Building the Kantorovich potential of three atoms on 9 sites of a Lieb lattice

A finite lattice model has three atoms, at most one per site. The sites are A (2,0), B (3,0), C (2,1), D (0,2), E (1,2), F (2,2), G (3,2), H (2,3), J (2,4):

      A B
      C
  D E F G
      H
      J

The soft-core pair energy 100/(1 + r⁶/64) is rounded to w = 98, 89, 50, 34, 11, 8, 6, 3, 2, 1 at squared distances r² = 1, 2, 4, 5, 8, 9, 10, 13, 16, 17. The mean occupations are ρ = A 0.4, B 0.2, C 0.6, D 0.3, E 0.1, F 0.3, G 0.6, H 0.1, J 0.4. A plan is a mixture of configurations (lists of occupied sites) with these means, and V is the least mean repulsion of any plan. No quantum state with these occupations has less.

The pair energies are
   B  C  D  E  F  G  H  J
A 98 98 11 34 50 34  8  2
B    89  3 11 34 50  6  1
C       34 89 98 89 50  8
D          98 50  8 34 11
E             98 50 89 34
F                98 98 50
G                   89 34
H                      98

Given any potential u on the sites, call a configuration's repulsion minus its sum of u its net energy. If c is the lowest of the 84 net energies, averaging gives V ≥ c + Σ u_i ρ_i. Start from the Fermi–Amaldi potential, 2/3 of Σ_{j≠i} w_ij ρ_j, rounded: u = A 81, B 91, C 111, D 42, E 120, F 133, G 91, H 117, J 38. The lowest is BEH, with c = 106 − 91 − 120 − 117 = −222, so V ≥ −222 + 263.2 = 41.2.

If every lowest configuration has at most k atoms in a set S, but ρ(S) > k, raising u on S by δ gains δ(ρ(S) − k), until a fuller configuration ties. Each step scans many sets for an S with a large gain. It lists the configurations that are lowest, then one that ties with them soonest and its present net energy. A site written twice counts double, and is raised by 2δ.
1. S = ACFGJ has ρ = 2.3 but gets none from BEH. BEJ has 1 there, at 46 − 91 − 120 − 38 = −203, so δ = 19. Now u = (100, 91, 130, 42, 120, 152, 110, 117, 57), c = −222, V ≥ 84.9.
2. S = CDGJ has ρ = 1.9 but gets at most 1 from BEH, BEJ, BFH. ADG has 2 there, at 53 − 100 − 42 − 110 = −199, so δ = 23. Now u = (100, 91, 153, 65, 120, 152, 133, 117, 80), c = −245, V ≥ 105.6.
3. S = CEFGH has ρ = 1.7 but gets 1 from ADG, BEJ, CDJ. AEG has 2 there, at 118 − 100 − 120 − 133 = −235, so δ = 10. Now u = (100, 91, 163, 65, 130, 162, 143, 127, 80), c = −255, V ≥ 112.6.
4. S = ABC has ρ = 1.2 but gets 1 from ADG, AEG, BEJ, CDJ, CGJ. BCH has 2 there, at 145 − 91 − 163 − 127 = −236, so δ = 19. Now u = (119, 110, 182, 65, 130, 162, 143, 127, 80), c = −274, V ≥ 116.4.
5. S = ABCFG has ρ = 2.1 but gets at most 2 from ADG, AEG, BCH, BCJ, BEJ, CDJ, CGJ. AFG has 3 there, at 182 − 119 − 162 − 143 = −242, so δ = 32. Now u = (151, 142, 214, 65, 130, 194, 175, 127, 80), c = −338, V ≥ 119.6.
6. S = CDEF has ρ = 1.3 but gets 1 from ADG, AEG, AFG, BCH, BCJ, CGJ. CFJ has 2 there, at 156 − 214 − 194 − 80 = −332, so δ = 6. Now u = (151, 142, 220, 71, 136, 200, 175, 127, 80), c = −344, V ≥ 121.4.
7. S = BCDEFG has ρ = 2.1 but gets 2 from ADG, AEG, AFG, BCH, BCJ, CFJ, CGJ. BEG has 3 there, at 111 − 142 − 136 − 175 = −342, so δ = 2. Now u = (151, 144, 222, 73, 138, 202, 177, 127, 80), c = −348, V ≥ 121.6.
8. S = ABCCDEFG has ρ = 3.1 but gets 3 from ADG, AEG, AFG, BCH, BCJ, BEG, CFJ, CGJ. BCF has 4 there, at 221 − 144 − 222 − 202 = −347, so δ = 1. Now u = (152, 145, 224, 74, 139, 203, 178, 127, 80), c = −351, V ≥ 121.7.

The lowest configurations can now be mixed into ρ, and such a plan attains the bound:
probability | configuration | repulsion | sum of u
0.3 | ADG | 11 + 34 + 8 = 53 | 404
0.2 | CFJ | 98 + 8 + 50 = 156 | 507
0.2 | CGJ | 89 + 8 + 34 = 131 | 482
0.1 | AEG | 34 + 34 + 50 = 118 | 469
0.1 | BCF | 89 + 34 + 98 = 221 | 572
0.1 | BCH | 89 + 6 + 50 = 145 | 496
Hence V = 0.3·53 + 0.2·156 + 0.2·131 + 0.1·118 + 0.1·221 + 0.1·145 = 121.7, which is 75.93 below the mean field, Σ_{i<j} w_ij ρ_i ρ_j = 197.63. Relative to that 75.93, the gap was 106% initially, 21% after step 2, 7.0% after step 4, 0.40% after step 6 and 0.13% after step 7.

Since c doesn't depend on ρ, the same u is a tangent bound for every other density:
charge moved | tangent bound | exact | an optimal plan
0.1 from H to B | 121.7 + 0.1·18 = 123.5 | 123.5 | 0.3 ADG + 0.2 BCF + 0.2 CGJ + 0.1 AEG + 0.1 BCJ + 0.1 CFJ
0.2 from F to B | 121.7 − 0.2·58 = 110.1 | 110.1 | 0.3 ADG + 0.2 BCJ + 0.2 CGJ + 0.1 AEG + 0.1 BCF + 0.1 BCH
0.2 from J to B | 121.7 + 0.2·65 = 134.7 | 134.7 | 0.3 ADG + 0.3 BCF + 0.2 CGJ + 0.1 AEG + 0.1 BCH
0.6 from G to F | 121.7 + 0.6·25 = 136.7 | 147.7 | 0.4 CFJ + 0.3 ADF + 0.1 ACH + 0.1 BCF + 0.1 BEF